Lowest energy at 5/2 flux quanta per cell in an oblique lattice with plane group p1

A spinless charge in the infinite plane has H = (−i∇ − A)² + V, with

V = −0.1 C₁ + 0.05 C₂ − 0.05 C₃
C₁ = cos x
C₂ = sin y
C₃ = cos(x − y)

The coordinates are the phases bᵢ·r of the cell's reciprocal basis, so ∇² = ∂x² + 0.5∂x∂y + 1.5∂y², with energies in units of ħ²b₁²/2m. Reciprocal vectors G = (h, j) have integer entries, and |G|² = h² + 0.5hj + 1.5j². Lengths are in units of 1/b₁. The field B = curl A is uniform, and B times the cell's area is 2π × 5/2. Bound the bottom E₀ of the spectrum.

Bounds are rounded outwards (lower ones down, upper ones up) unless marked ≈, and the factors exp(−X/2) and √(1 − exp(−X)) below are rounded up. Percentages come from the printed numbers.

The cell's area is 4π²/√1.4375, so B ≈ 0.47705018, and without V the Landau levels are (2n + 1)B. Term by term V ≥ −(0.1×1 + 0.05×1 + 0.05×1) = −0.2, and subdividing the cell proves V ≥ v = −0.177. Hence E₀ ≥ B + v ≥ 0.3000. By the diamagnetic inequality, E₀ is also at least its value with no field, which plane waves put above −0.0065. To mix the two, let K = (−i∇ − A)² ≥ B and write H = 0.9K + (0.1K + V). The bracket is at least the bottom of −0.1∇² + V, which plane waves put above −0.0527. So E₀ ≥ 0.9B − 0.0527 ≥ 0.3766, better than either.

Let P project on the lowest Landau level. It turns a wave exp(iG·r) into exp(−X/2) times a unitary, with X = |G|²/2B. These are the waves of V and V²:

wave | G² | sum of coefficients' sizes ≤ | X | exp(−X/2) ≤
C₁ | 1 | 1 | 1.048 | 0.593
C₂ | 1.5 | 1 | 1.572 | 0.456
C₃ | 2 | 1 | 2.096 | 0.351
C₄ = sin x | 1 | 1 | 1.048 | 0.593
C₅ = cos y | 1.5 | 1 | 1.572 | 0.456
C₆ = sin(x − y) | 2 | 1 | 2.096 | 0.351
C₇ = sin(x + y) | 3 | 1 | 3.144 | 0.208
C₈ = cos 2x | 4 | 1 | 4.192 | 0.123
C₉ = cos(2x − y) | 4.5 | 1 | 4.72 | 0.095
C₁₀ = sin(x − 2y) | 6 | 1 | 6.29 | 0.044
C₁₁ = cos 2y | 6 | 1 | 6.29 | 0.044
C₁₂ = cos(2x − 2y) | 8 | 1 | 8.38 | 0.016

So ‖PVP‖ ≤ 0.1×0.593 + 0.05×0.456 + 0.05×0.351 = 0.09965. Each wave leaks out of the level with amplitude √(1 − exp(−X)), so the squared coupling to higher levels is at most (0.1×0.806 + 0.05×0.891 + 0.05×0.937)² ≤ 0.0296. It's also at most ‖PV²P‖, and
V² = 0.0075 − 0.0025 C₄ + 0.005 C₅ + 0.005 C₆ − 0.005 C₇ + 0.005 C₈ + 0.005 C₉ + 0.0025 C₁₀ − 0.00125 C₁₁ + 0.00125 C₁₂
makes that at most 0.0075 + 0.0025×0.593 + 0.005×0.456 + 0.005×0.351 + 0.005×0.208 + 0.005×0.123 + 0.005×0.095 + 0.0025×0.044 + 0.00125×0.044 + 0.00125×0.016 ≤ 0.0154. The two blocks of H are at least B − 0.09965 ≥ 0.37740 and 3B + v ≥ 1.25415. The 2×2 matrix with that diagonal and squared coupling 0.0154 gives E₀ ≥ 0.3601, which is no improvement. From above, the level's Gaussian state damps each wave by exp(−X). Centred at (0, 5/3)π, where C₁ ≈ 1.000, C₂ ≈ −0.866 and C₃ ≈ 0.500, it gives E₀ ≤ 0.4300.

The unitaries for (1, 0) and (0, 1) commute up to exp(±2πi × 2/5), so they reduce to 5×5 clock and shift matrices, times phases exp(iθ₁) and exp(iθ₂). Now let P keep N levels. At each θ, Ritz's method gives an upper bound. Any E < (2N + 1)B + v is a lower one if no eigenvalue falls below it on subtracting [PV²P − (PVP)²]/[(2N + 1)B + v − E] (Schur). The best state's energy is stationary in θ, so a grid of half-spacing δ misses it by at most ½Σ|V(G)|(|h| + |j|)²δ² ≈ 0.175δ², an allowance that the lower bounds include.

N | (2N + 1)B + v | E₀ ≥ | E₀ ≤ | width/(B − E₀) | allowance for θ | time
1 | 1.25 | 0.4086 | 0.4141 | 8.4% | 2.4×10⁻⁵ | 0.3 s
2 | 2.21 | 0.4109 | 0.4130 | 3.2% | 2.4×10⁻⁵ | 0.4 s
4 | 4.12 | 0.41134 | 0.41149 | 0.23% | 2.6×10⁻⁶ | 0.95 s
8 | 7.93 | 0.4113604 | 0.4113635 | 0.0047% | 2.6×10⁻⁶ | 1.2 s

So 0.4113604 ≤ E₀ ≤ 0.4113635, and the lattice lowers the energy by between 0.0656866 and 0.0656898. The lowest level's upper bound alone finds 96% of the proved 0.0656866. At other fields:

flux quanta | B | E₀ | B − E₀
0 | 0 | [−0.0065, −0.0064] | [0.0064, 0.0065]
2 | 0.38164 | [0.3232, 0.3235] | [0.0581, 0.0585]
5/2 | 0.47705018 | [0.4113604, 0.4113635] | [0.0656866, 0.0656898]
6 | 1.14492 | [1.0418, 1.0420] | [0.1029, 0.1032]